Ground-state conditions that use the Hamiltonian: two Al–H σ bonds and one empty orbital of alane with its Al–H4 bond stretched to 2.00 Å

Alane (AlH₃, SMILES [AlH3]), with its Al–H4 bond stretched from 1.55 to 2.00 Å. Bond lengths in Å: Al–H3 1.55. We keep 4 electrons in 5 delocalized RHF/6-31G orbitals, named by their main parts, and freeze the other 12. Filled in the mean field: 1 = σ(Al–H3) + σ(Al–H4), 2 = σ(Al–H3) − σ(Al–H4). Empty: 3 = p(Al), 4 = σ*(Al–H4), 5 = σ*(Al–H3).

H = Σ h_pq E_pq + ½ Σ (pq|rs)(E_pq E_rs − δ_qr E_ps), where E_pq = a_p†a_q + b_p†b_q, and a and b annihilate up and down electrons. Our bounds are for this finite model, defined by these rounded integrals, with h_pq = h_qp, (pq|rs) = (qp|rs) = (rs|pq) and all others zero. Repulsion integrals under 2 were replaced by their mean field. All energies are in millihartree.
h11 = −1467, h22 = −1293, h33 = −978, h44 = −992, h55 = −827, h12 = −22, h14 = −16, h15 = 46, h24 = −9, h25 = 68, h45 = −65
(11|11) = 458, (11|22) = 282, (11|33) = 281, (11|44) = 294, (11|55) = 406, (22|22) = 409, (22|33) = 248, (22|44) = 392, (22|55) = 265, (33|33) = 312, (33|44) = 269, (33|55) = 276, (44|44) = 407, (44|55) = 271, (55|55) = 400
(12|12) = 74, (13|13) = 27, (14|14) = 37, (15|15) = 84, (23|23) = 10, (24|24) = 106, (25|25) = 33, (34|34) = 23, (35|35) = 18, (45|45) = 33
(11|12) = 81, (11|14) = −9, (11|15) = −65, (11|24) = −43, (11|25) = −49, (11|45) = 60, (22|12) = −59, (22|14) = −13, (22|24) = 80, (22|25) = −14, (22|45) = −17, (33|12) = 3, (33|14) = 27, (33|15) = 22, (33|24) = −33, (33|25) = 11, (33|45) = 6, (44|12) = −55, (44|14) = 2, (44|15) = 16, (44|24) = 70, (44|25) = −14, (44|45) = −11, (55|12) = 72, (55|14) = −16, (55|15) = −69, (55|24) = −47, (55|25) = −35, (55|45) = 43
(12|14) = −16, (12|15) = −45, (12|24) = −50, (12|25) = −19, (12|45) = 32, (13|23) = −6, (13|34) = 19, (13|35) = 17, (14|15) = 31, (14|24) = −28, (14|25) = 16, (14|45) = 4, (15|24) = 15, (15|25) = 38, (15|45) = −28, (23|34) = −12, (23|35) = 2, (24|25) = −10, (24|45) = −26, (25|45) = −23, (34|35) = 8

We want to raise a lower bound on the energy E of the lowest singlet by using that it is an eigenstate, and not just any state. The variational 2-RDM (two-electron reduced density matrix) lower bound, or bootstrap, is a semidefinite program. Its unknowns are the one- and two-body moments (expectation values), and it minimizes ⟨H⟩ under conditions that the true state meets. The moments that it finds, the minimizer, need not be those of any state. They can be taken real, and averaged over spin rotations and the changes of orbitals' signs that leave H unchanged. They obey the sum rules ⟨N⟩ = 4, ⟨E_pq N⟩ = 4⟨E_pq⟩ and ⟨S²⟩ = 0, with ⟨b_p†a_q S₊⟩ = 0 since S₊ = Σ a_p†b_p annihilates a singlet. The usual conditions are ⟨O†O⟩ ≥ 0 for every O that removes two electrons (the P condition), adds two (Q) or moves one (G), and each splits into a singlet and a triplet block by the spin of O. We first tried the removal, attachment and spin-flip conditions below on top of P, Q and G, with thresholds just under the exact ones, but together they closed under 1% of the gap. So, to give them more to do, we start with Q alone. At each step we try further conditions, going on to larger ones, up to a limit, if none gains much. We shortlist them by their results, and from that list keep the cheapest that gains at least three quarters as much as the best.

For orbital 1, say, α1 = a1†a1, β1 = b1†b1, α1′ = 1 − α1, n1 = E11, m1 = 2 − n1, S1 is its spin, and z1, s1 and d1 project on zero, single and double occupation. A configuration lists the number of electrons in each orbital. The upper bound comes from a trial state, here the lowest singlet eigenvector, at −3705.604. Its main configurations, with their weights rounded down, are 22000 96.2%, 20020 2.0%, 02002 0.45%, 11002 0.27%, 11020 0.25%, 02011 0.18%. Numbers are computed in floating point unless they are called proved. Proved bounds are rounded outwards. Unproved energies and gains can be off by 1 in their last digit, as we round them so that they add up. Working uses the printed numbers, an expectation value given without working uses the unrounded moments, and a 0 may be a small number rounded.

Erdahl's T1 condition is ⟨O†O + OO†⟩ ≥ 0 for any sum O of products of three annihilators. The three-body terms cancel.
If O takes the state into sectors whose energies are all at least E + Δ, then ⟨O†[H, O]⟩ ≥ Δ⟨O†O⟩. With O a combination of single annihilators (removal) or creators (attachment), this is a matrix condition on the two-body moments, as in the extended Koopmans theorem. For spin flips, O is a combination of the a_p†b_q, and we add the same inequality for O†, which cancels the three-body terms.

We need proved thresholds Δ. The trial state proves E ≤ −3705.603, and P, Q, G and all of T1 prove these bounds on the neighbouring sectors, all rounded outwards.
Removing an electron gives a doublet, at least −3323.137. So removal energies are at least −3323.137 − (−3705.603) ≥ 382.
Adding an electron gives a doublet, at least −3667.246. So attachment energies are at least −3667.246 − (−3705.603) ≥ 38.
Flipping a spin gives a triplet, at least −3564.304. So spin-flip energies are at least −3564.304 − (−3705.603) ≥ 141.

Step 1. Q alone gives −5077.595, which leaves a gap of 1371.991. We show a few of the moments, rounded, in units of 10⁻³. We mostly pick ones that differ a lot from the trial state's, or that a test below depends on.
moment | meaning | trial state | minimizer
d3 | p(Al) doubly occupied | 2 | 1000
d4 | σ*(Al–H4) doubly occupied | 24 | −1099
n3 | electrons in p(Al) | 3 | 1999
n4n5 | electrons in σ*(Al–H4) times electrons in σ*(Al–H3) | 4 | 4458
S4·S5 | spin correlation of σ*(Al–H4) and σ*(Al–H3) | −3 | −1028
E42 | an electron from orbital 2 to σ*(Al–H4) | −13 | −796
E42n3 | an electron from orbital 2 to σ*(Al–H4), times electrons in p(Al) | 0 | −1593
Against the trial state, the minimizer changes the terms of H that move no electrons by −615.04. Among the others, it saves most on moving an electron from orbital 2 to σ*(Al–H4) (−276.92), then an electron from σ*(Al–H4) to σ*(Al–H3) (−225.22), then an electron from orbital 1 to σ*(Al–H3) (−109.53).

The largest Δ at which each condition holds in the trial state is 389 for removal, 46 for attachment and 177 for spin flips, and in the minimizer 82, 500 and −12. That leaves out the eigenvectors of the right-hand side's matrix with eigenvalues under 0.0001.

At each step we search separately for broken removal, attachment and spin-flip inequalities, and reserve up to two numbered tests for them in this step, and up to one in each later step, even if other kinds of test promise more. To find the other numbered tests, we scan thousands of simple inequalities at the minimizer, and pick a few that it breaks, favouring short ones with a large estimated gain.

(1) This tests the energy of flipping a spin in σ*(Al–H4) and σ*(Al–H3), with O = 3 a4†b4 − a4†b5 − a5†b4. We write out the commutator's largest terms, with the moments as plain numbers, and add the others last.
⟨[O†, [H, O]]⟩ = ⟨391 E42n5 − 399 n4E54 − 820 E42n4 + 363 E42n3 + (1286/3) S4·S5 + (2237/3) E52E24 + 404 E42E45 + …⟩ = 391(2.2614) − 399(2.0699) − 820(−0.9036) + 363(−1.5925) + (1286/3)(−1.0275) + (2237/3)(−0.5463) + 404(0.9117) + 821.63 ≈ 563.34
⟨O†O + OO†⟩ = ⟨10 n4 + n5 − 18 d4 − n4n5 + (4/3) S4·S5 − 6 E54 + 12 n4E54 − 2 E54²⟩ = 33.7237
With Δ = 141, ⟨[O†, [H, O]]⟩ − Δ⟨O†O + OO†⟩ = 563.34 − 141(33.7237) ≈ −4191.7, which is impossible. The trial state gives 19.3.

(2) This tests the energy of removing an electron from p(Al), with O = b3.
⟨O†[H, O]⟩ = ⟨−312 d3 − 133.5 n3n5 − 128.75 n3n4 + 121.5 m2n3 + 33 E42n3 + 133.75 m1n3 − 21.5 n3 + …⟩ = −312(1) − 133.5(−1.5349) − 128.75(−1.4099) + 121.5(0.7292) + 33(−1.5925) + 133.75(0.325) − 21.5(1.9989) + (−29.04) ≈ 81.93
⟨O†O⟩ = ⟨½ n3⟩ = 0.9995
With Δ = 382, ⟨O†[H, O]⟩ − Δ⟨O†O⟩ = 81.93 − 382(0.9995) ≈ −299.88, which is impossible. The trial state gives 0.72.

(3) An orbital that is empty or doubly occupied acts as a spin ½ (Anderson's pseudospin), which adding a pair flips. W = ¼[(n4 − 1)(n5 − 1) − (E45² + E54²)] is a product of the pseudospins of σ*(Al–H4) and σ*(Al–H3). It is ¼ or −¾ if neither is singly occupied, and otherwise 0. So W ≤ ¼(1 − s4).
⟨¼(1 − s4) − W⟩ = ⟨¼ n5 + ½ d4 − ¼ n4n5 + ½ E54²⟩ = ¼(−767) + ½(−1099) − ¼(4458) + ½(−1080) ≈ −2396, which is impossible. The trial state gives 19.5.

Braces limit O to some orbitals. We can ask that a few orbitals have a positive reduced density matrix, with only the electron numbers and spins that the other orbitals can complete. Its higher moments are new unknowns, shared with any other condition on those orbitals.
A condition's cost is its number of Lagrange multipliers: one for an equation or inequality, and r(r + 1)/2 for each spin block with r rows, which makes 1000 for P, Q and G. Its least eigenvalue is that of its matrix at the current minimizer, in the moments' units, with a row for each distinct product of operators. Its gain is the rise in the bound when we add it and solve again. A density matrix has a row for each allowed state. Higher moments are chosen to make the least eigenvalue as large as possible, even where kept conditions share them.
To search for good orbitals for a type of condition, we estimate the gains of many choices, solve with up to three of the most promising, and list the best. Other candidates may just take the orbitals of a numbered test. In all we solve with 14 conditions, and list 12.
condition | cost | least eigenvalue | gain
(2) alone | 1 | – | 724.512
(1) alone | 1 | – | 167.431
attachment energies ≥ 38 | 15 | – | 0.000
removal energies ≥ 382 | 15 | – | 754.055
density matrix of {4,5} | 15 | −1245 | 719.027
(3) for every choice of orbitals | 20 | – | 406.551
T1 on {1,4,5} | 37 | −1946 | 756.493
triplet P | 55 | −500 | 913.895
singlet P | 120 | −1996 | 1349.321
spin-flip energies ≥ 141 | 325 | – | 439.230
triplet G | 325 | −2996 | 1291.692
singlet G | 325 | −5991 | 1358.046
We keep singlet P, and the gap falls to 22.670.

Step 2.
moment | meaning | trial state | minimizer
d3 | p(Al) doubly occupied | 2 | 68
n3 | electrons in p(Al) | 3 | 99
n4n5 | electrons in σ*(Al–H4) times electrons in σ*(Al–H3) | 4 | 172
E21 | an electron from orbital 1 to orbital 2 | 6 | 2
E42n3 | an electron from orbital 2 to σ*(Al–H4), times electrons in p(Al) | 0 | −538
With K = n3 + n4 + n5 electrons excited, ⟨K(K − 1)⟩/⟨K⟩ would be 1 for double excitations alone. It is 1.03 in the trial state and 1.70 in the minimizer, whose excitations come in larger bunches.

(4) This tests the energy of adding an electron to p(Al), with O = a3†.
⟨O†[H, O]⟩ = ⟨43 − 243 m2 − 267.5 m1 − 312 d3 + 33 E42n3 + 257.5 n4 + 134.5 n3 + …⟩ = 43 − 243(0.1034) − 267.5(0.0844) − 312(0.0684) + 33(−0.5381) + 257.5(0.0599) + 134.5(0.0989) + 43.49 = 28.415
⟨O†O⟩ = ⟨1 − ½ n3⟩ = 0.9505
With Δ = 38, ⟨O†[H, O]⟩ − Δ⟨O†O⟩ = 28.415 − 38(0.9505) ≈ −7.7, which is impossible. The trial state gives 8.11. Mixing in 7.7/15.81 ≈ 49% of the trial state would repair it, so alone it can close at most that much of the gap.

(5) An odd number of electrons in orbital 1 leaves a net spin. With Y = m1 − 1 and T = S1 − 2 S3, Y + 2Tz is odd, so its square is at least 1, and averaging over rotations gives 3Y² + 4T² ≥ 3.
⟨Y²⟩ = ⟨1 − m1 + 2 z1⟩ = 1000 − 84 + 2(42) = 1000
⟨T²⟩ = ⟨¾ s1 + 3 s3 − 4 S1·S3⟩ = ¾(0) + 3(−38) − 4(27) = −222
⟨3Y² + 4T² − 3⟩ = 3(1000) + 4(−222) − 3000 = −888, which is impossible. The trial state gives 0.

The stability condition is ⟨[O†, [H, O]]⟩ ≥ 0 for every combination O of the E_pq, which keeps N and S and so can't lower the energy.
We solve with 12 conditions, and list 10.
condition | cost | least eigenvalue | gain
(4) alone | 1 | – | 1.054
attachment energies ≥ 38 | 15 | – | 1.054
removal energies ≥ 382 | 15 | – | 6.242
(5) for every choice of orbitals | 20 | – | 3.927
T1 on {1,3,5} | 37 | −203 | 6.559
triplet P | 55 | −220 | 14.363
spin-flip energies ≥ 141 | 325 | – | 4.644
singlet G | 325 | −513 | 14.806
triplet G | 325 | −158 | 18.340
stability condition | 325 | – | 0.000
The last addition has raised the gain of attachment energies ≥ 38 from 0.000 to 1.054. We keep triplet P, and the gap falls to 8.307.

Step 3. The unit is now 10⁻⁴.
moment | meaning | trial state | minimizer
d3 | p(Al) doubly occupied | 16 | 149
n4 | electrons in σ*(Al–H4) | 523 | 425
m1m2 | holes in orbital 1 times holes in orbital 2 | 82 | 701
m1n4 | holes in orbital 1 times electrons in σ*(Al–H4) | 157 | 715
E51² | a pair from orbital 1 to σ*(Al–H3) | −1364 | −1834
⟨K(K − 1)⟩/⟨K⟩ is 2.68, against 1.03 in the trial state.

(6) The spin of orbital 2 can couple to p(Al) only while that holds one electron, and S2·S3 is −¾ in a singlet and ¼ in a triplet. So S2·S3 ≥ −¾ s3.
⟨¾ s3 + S2·S3⟩ = ¾(−97) + 2 ≈ −71, which is impossible. The trial state gives 0.

(7) An odd number of electrons in orbital 2 leaves a net spin. With Y = m2 − 1 and T = S2 − 2 S4, Y + 2Tz is odd, so 3Y² + 4T² ≥ 3.
⟨Y²⟩ = ⟨1 − m2 + 2 z2⟩ = 10000 − 499 + 2(269) = 10039
⟨T²⟩ = ⟨¾ s2 + 3 s4 − 4 S2·S4⟩ = ¾(−39) + 3(−118) − 4(3) ≈ −395
⟨3Y² + 4T² − 3⟩ = 3(10039) + 4(−395) − 30000 = −1463, which is impossible. The trial state gives 464. So alone it can close at most 1463/1927 ≈ 76% of the gap.

We solve with 11 conditions, and list 9.
condition | cost | least eigenvalue | gain
(7) alone | 1 | – | 1.199
T1 on {1,2} | 3 | 9920 | 0.000
density matrix of {2,3} | 15 | −13 | 0.966
attachment energies ≥ 38 | 15 | – | 0.000
removal energies ≥ 382 | 15 | – | 0.000
(6) for every choice of orbitals | 20 | – | 2.252
singlet G | 325 | −711 | 5.892
triplet G | 325 | −220 | 5.538
spin-flip energies ≥ 141 | 325 | – | 0.000
The last addition has cut the gain of attachment energies ≥ 38 from 1.054 to 0.000. We keep singlet G, and the gap falls to 2.415.

Step 4.
moment | meaning | trial state | minimizer
d3 | p(Al) doubly occupied | 16 | 53
z1 | orbital 1 empty | 88 | 148
m1m2 | holes in orbital 1 times holes in orbital 2 | 82 | 433
n4n5 | electrons in σ*(Al–H4) times electrons in σ*(Al–H3) | 44 | 317
E41E51 | electrons from orbital 1 to σ*(Al–H4) and from orbital 1 to σ*(Al–H3) | −602 | −1001
Against the trial state, the minimizer changes the terms of H that move no electrons by +1.51. Among the others, it saves most on moving two electrons from orbital 1 to σ*(Al–H4) and σ*(Al–H3) (−2.48), then two electrons from orbitals 1 and 2 to σ*(Al–H3) (−2.01), then a pair from orbital 1 to σ*(Al–H4) (−1.53).
⟨K(K − 1)⟩/⟨K⟩ is 2.06, against 1.03 in the trial state.

T2 is like T1, but for products of a creator followed by two annihilators.
(8) This tests the amplitude for moving two electrons from orbital 1 to σ*(Al–H4) and σ*(Al–H3) with the T2 operators u = b5†a1a5, v = b1†a1a2, w = b4†a1a5 and x = b1†a4a5, writing (u,v) for ⟨u†v + vu†⟩.
(u,u) = ⟨α1α5β5′ + α1′α5′β5⟩ = ⟨½ n5 − d5 + ⅔ S1·S5⟩ = 1
(v,v) = ⟨α1β1′α2 + α1′β1α2′⟩ = ⟨½ m1 − z1 + ⅔ S1·S2⟩ = −14, which is already impossible
(w,w) = ⟨α1β4′α5 + α1′β4α5′⟩ = ⟨½ n5 + ¼ m1n4 − ¼ m1n5 − ¼ n4n5 + ⅓ S1·S4 + ⅓ S1·S5 + ⅓ S4·S5⟩ = 43
(x,x) = ⟨β1′α4α5 + β1α4′α5′⟩ = ⟨1 − ½ m1 − ½ n4 − ½ n5 + ¼ m1n4 + ¼ m1n5 + ¼ n4n5 + ⅓ S1·S4 + ⅓ S1·S5 + ⅓ S4·S5⟩ = 9788
(u,v) = ⟨−a2†b5†b1a5⟩ = ⟨−⅙ E21n5 − ⅓ E51E25⟩ = −8
(u,w) = ⟨b5†b4α1′ − b5†b4α5⟩ = ⟨−½ E54n5 + ⅓ E54m1 − ⅙ E51E14⟩ = −4
(u,x) = ⟨−a4†b5†b1a1⟩ = ⟨−½ E41E51⟩ = 501
(v,w) = ⟨−a5†b1†b4a2⟩ = ⟨−⅙ E12E54 − ⅓ E52E14⟩ = −2
(v,x) = ⟨a4†a5†a2a1⟩ = ⟨⅙ E41E52 − ⅙ E51E42⟩ = 225
(w,x) = ⟨−a4†b4†b1a1⟩ = ⟨−½ E41²⟩ = 529
For O = 13u + 10v + 6w − x, (O,O) = 169(1) + 100(−14) + 36(43) + 9788 + 260(−8) + 156(−4) − 26(501) + 120(−2) − 20(225) − 12(529) = −16713, which is impossible. The trial state gives 2817. So alone it can close at most 16713/19530 ≈ 86% of the gap.

(9) W = S3·S4 − 2 S3·S5 vanishes unless p(Al) has an unpaired electron. If only orbital 4 has one too, W ≥ −¾, and if only 5 has, W ≥ −½. If both have, W is −¼ in the quartet and ¼ ± ½√7 in the doublets. So, rounding down, W ≥ −(9/8) s3.
⟨(9/8) s3 + S3·S4 − 2 S3·S5⟩ = (9/8)(−27) + 4 − 2(7) ≈ −40, which is impossible. The trial state gives 0.

We solve with 10 conditions, and list 8.
condition | cost | least eigenvalue | gain
(8) alone | 1 | – | 0.682
(8) with any coefficients | 10 | −57 | 0.759
removal energies ≥ 382 | 15 | – | 0.000
attachment energies ≥ 38 | 15 | – | 0.000
T1 on {2,4,5} | 37 | −68 | 0.289
(9) for every choice of orbitals | 60 | – | 0.238
spin-flip energies ≥ 141 | 325 | – | 0.000
triplet G | 325 | −156 | 1.364
We keep triplet G, and the gap falls to 1.051.

Step 5.
moment | meaning | trial state | minimizer
d3 | p(Al) doubly occupied | 16 | 35
z1 | orbital 1 empty | 88 | 115
m1m2 | holes in orbital 1 times holes in orbital 2 | 82 | 227
m2n3 | holes in orbital 2 times electrons in p(Al) | 12 | 115
E31² | a pair from orbital 1 to p(Al) | −651 | −979
⟨K(K − 1)⟩/⟨K⟩ is 1.44, against 1.03 in the trial state.

(10) This tests the amplitude for moving an electron from orbital 1 to orbital 2 with the T2 operators u = b1†a1a2, v = b1†a2a4, w = b1†a1a4 and x = b1†a1a5.
(u,u) = ⟨α1β1′α2 + α1′β1α2′⟩ = ⟨½ m1 − z1 + ⅔ S1·S2⟩ = −3, which is already impossible
(v,v) = ⟨β1′α2α4 + β1α2′α4′⟩ = ⟨½ m2 − ¼ m1m2 + ¼ m1n4 − ¼ m2n4 + ⅓ S1·S2 + ⅓ S1·S4 + ⅓ S2·S4⟩ = 35
(w,w) = ⟨α1β1′α4 + α1′β1α4′⟩ = ⟨½ m1 − z1 + ⅔ S1·S4⟩ = 22
(x,x) = ⟨α1β1′α5 + α1′β1α5′⟩ = ⟨½ m1 − z1 + ⅔ S1·S5⟩ = 18
(u,v) = ⟨−a4†a1β1′ + a4†a1α2′⟩ = ⟨−½ E41m1 + ⅙ E41m2 + ⅙ E42E21⟩ = 7
(u,w) = ⟨−a4†a2α1′ + a4†a2β1′⟩ = ⟨⅙ E42m1 − ⅓ E41E12⟩ = −2
(u,x) = ⟨−a5†a2α1′ + a5†a2β1′⟩ = ⟨⅙ E52m1 − ⅓ E51E12⟩ = −2
(v,w) = ⟨−a2†a1 + a2†a1β1′ + a2†a1α4⟩ = ⟨−½ E21 + ½ E21m1 + ⅙ E21n4 − ⅙ E41E24⟩ = 23
(v,x) = ⟨a1†a5†a4a2⟩ = ⟨⅙ E12E54 − ⅙ E52E14⟩ = −22
(w,x) = ⟨−a5†a4α1′ + a5†a4β1′⟩ = ⟨⅙ E54m1 − ⅓ E51E14⟩ = 4
For O = 5u − 5v + 4w − 4x, (O,O) = 25(−3) + 25(35) + 16(22) + 16(18) − 50(7) + 40(−2) − 40(−2) − 40(23) + 40(−22) − 32(4) = −838, which is impossible. The trial state gives 277.

(11) The spin of p(Al) can't pair fully with orbital 2 and σ*(Al–H3) at once. They have spin j ≤ 1, and its product with a spin ½ is at least −(j + 1)/2. So S3·(S2 + S5) ≥ −s3.
⟨s3 + S2·S3 + S3·S5⟩ = 1 + (−3) + 0 = −2, which is impossible. The trial state gives 0.

Three sets in braces give the orbitals for each of O's three factors. Doublet or quartet limits O to that spin.
We solve with 24 conditions, and list 12. From a long list like this one we also drop some at random, but never the best of all.
condition | cost | least eigenvalue | gain
(11) alone | 1 | – | 0.016
(8) with any coefficients | 10 | −2.7 | 0.020
(10) with any coefficients | 10 | −9.9 | 0.190
removal energies ≥ 382 | 15 | – | 0.000
attachment energies ≥ 38 | 15 | – | 0.000
(11) for every choice of orbitals | 30 | – | 0.017
T2 on {1}†{1,4}{2,4,5} | 81 | −11 | 0.233
quartet T2 on {1,2,5}†{1,4,5}{2,4,5} | 171 | −17 | 0.725
T1 on {1,2,4,5} | 220 | −16 | 0.330
density matrices of {1,2,4}, {1,4,5} and {2,4,5} | 273 | −3.3 | 0.678
spin-flip energies ≥ 141 | 325 | – | 0.000
density matrix of {1,2,4,5} | 475 | −3.6 | 1.022
We keep the density matrix of {1,2,4,5}, and the gap falls to 0.029.

How much does the threshold matter? The least removal energy, from the sectors' lowest eigenvalues, is 382.8. We impose the removal condition with several thresholds, valid or not.
Δ | bound at the start | with our other additions
332 | −4406.874 | −3705.633
382 | −4323.540 | −3705.633
393 | −4302.848 | −3705.607
418 | −4253.371 | −3686.124
488 | −4118.097 | over 100 above the trial state
From Δ = 418 on, a result lies above the trial state's −3705.604. So a threshold that is only guessed can give a false bound.

T2′ extends T2 by letting each of its two squares add its own single annihilators, on any of the same orbitals, to O.
Our five additions cost 1300. Leaving out each addition in turn would lose 0.678, 0.000, 0.000, 0.000 and 1.022. So singlet G, for one, could now be dropped. For comparison, P, Q and G leave 1.051 alone, or 0.004 with all of T2′.

For the conditions that we kept, the Lagrange multipliers write H as a constant plus terms with nonnegative expectation values (a sum-of-squares certificate, too long to print). Rounding them and the trial state, checking in exact arithmetic and rounding the result outwards proves −3705.634 ≤ E ≤ −3705.603.
Evaluating the certificate in the trial state shows where the remaining gap is, rounded so as to add up: 0.015 in Q, 0.002 in singlet P, 0.002 in singlet G, 0.002 in triplet G and 0.008 in the density matrix of {1,2,4,5}. The other condition has under 0.001.